Quantum bond vibrations in a C₁₈H₁₂⁻ skeleton with two five-membered rings, one six-membered ring and one eight-membered ring

In a Su–Schrieffer–Heeger model without Coulomb terms, 19 π electrons in all, each of spin ½, move on 18 carbon atoms, bonded along 1–2–3–4–5–1, 2–9–8–7–6–3, 6–15–14–13–12–11–10–7, 13–18–17–16–14. The one-electron matrix h has −t on each of the 21 bonds, and each t is the coordinate of its own untruncated oscillator, with the potential (t − 1)²/κ and the quantum ω. In units of an unstrained bond's hopping, κ = 1 and ω = 0.1. Enclose the ground energy E, counted from the free oscillators' zero-point energy.

Bounds are rounded outwards (lower ones down, upper ones up), and both terms of a bond's energy are rounded so as to lower it. The tables' gaps come from the printed numbers.

At t = 1, det(x + h) = (x − 1)(x² + x − 1)(x¹⁵ − 19x¹³ − x¹² + 142x¹¹ + 13x¹⁰ − 532x⁹ − 60x⁸ + 1051x⁷ + 120x⁶ − 1043x⁵ − 97x⁴ + 430x³ + 19x² − 36x − 4). The occupied Hückel levels are −2.467, −2.228, −1.830, −1.524, −1.346, −1.000, −0.811, −0.618, −0.383, 0.127, the last singly, which before rounding give −24.288. A Lewis structure that doubles 1–2, 3–6, 4–5, 7–10, 8–9, 11–12, 13–18, 14–15, at t = 2, gives E ≤ −8·3 = −24.

At any geometry the electrons' energy is at least −tr|X| + μ, with X = h − μ, and tr|X| ≤ tr(A + XA⁻¹X)/2 for every matrix A > 0. That is quadratic in the t's, so H lies above a set of softened harmonic oscillators. For μ = 0 and a diagonal A, each atom adds −A/2. A bond gains −ct², with c the mean of 1/A on its two atoms, and its ground energy is −c/(1 − κc) + (ω/2)(√(1 − κc) − 1).
A = 2.5, as in McClelland's bound, gives E ≥ −18·1.25 − 21(0.6667 + 0.0113) = −36.738. Better, take A = 2.4 on the twelve atoms with two bonds and 2.8 on the six atoms with three bonds:
seven bonds of type 2–2: c = 5/12, 1 − κc = 7/12, energy −0.7143 − 0.0119
ten bonds of type 2–3: c = 65/168, 1 − κc = 103/168, energy −0.6311 − 0.0109
four bonds of type 3–3: c = 5/14, 1 − κc = 9/14, energy −0.5556 − 0.01
So E ≥ −(12·2.4 + 6·2.8)/2 − 7·0.7262 − 10·0.642 − 4·0.5656 = −36.5658.

From above, relaxing the bonds to t = 1 + κp, with p the bond order, moves the levels to −3.82, −3.49, −2.91, −2.46, −2.23, −1.56, −1.28, −0.96, −0.69, 0.06, at an elastic cost of 7.248. From the unrounded levels, that determinant gives E ≤ −31.488, and mixing in states with one phonon and one electron–hole pair gives E ≤ −31.585 (40 ms). The tables give upper minus lower bound relative to the upper bound's gain over Hückel, here 7.297. The choice A = |X|, with μ at the Fermi level, makes the inequality exact at one geometry, but here μ lies on the half-filled level, so |X| is singular. The first two rows are worked above, and the last bound is a separate certificate with a full matrix A.
A | E ≥ | gap
a number | −36.738 | 71%
by number of bonds | −36.5658 | 68%
optimized (0.1 s) | −32.214 | 8.6%

The optimized A leaves frequencies of 0.10 to 0.80 times ω. Against the determinant it loses 0.726, 37% of that in the potential's minimum and 63% in zero-point energy, while the phonon admixture gains 0.097. Uncertified:
bonds | relaxed t | mean t in the lower bound
1–2 | 1.60 | 1.58
1–5, 16–17 | 1.66 | 1.65
2–3 | 1.49 | 1.48
2–9 | 1.47 | 1.49
3–4 | 1.62 | 1.60
3–6 | 1.44 | 1.45
4–5 | 1.64 | 1.64
6–7 | 1.40 | 1.45
6–15 | 1.69 | 1.61
7–8 | 1.47 | 1.50
7–10 | 1.67 | 1.57
8–9 | 1.79 | 1.76
10–11 | 1.52 | 1.60
11–12 | 1.75 | 1.66
12–13 | 1.45 | 1.51
13–14 | 1.43 | 1.40
13–18 | 1.64 | 1.60
14–15 | 1.50 | 1.54
14–16 | 1.61 | 1.58
17–18 | 1.62 | 1.63

one change | range of relaxed t | E ≥, optimized A | E ≤ | gap
ω = 0.03 | as above | −31.894 | −31.519 | 5.2%
ω = 0.3 | as above | −33.060 | −31.745 | 18%
ω = 0.5 | as above | −33.810 | −31.877 | 25%
ω = 1 | as above | −35.474 | −32.138 | 42%
κ = 0.1 | 1.04 to 1.07 | −25.138 | −25.019 | 16%
κ = 0.2 | 1.09 to 1.15 | −25.939 | −25.749 | 13%
κ = 0.3 | 1.13 to 1.23 | −26.731 | −26.478 | 12%
κ = 1.2 | 1.47 to 1.97 | −33.791 | −33.048 | 8.5%
κ = 1.5 | 1.57 to 2.27 | −36.179 | −35.252 | 8.5%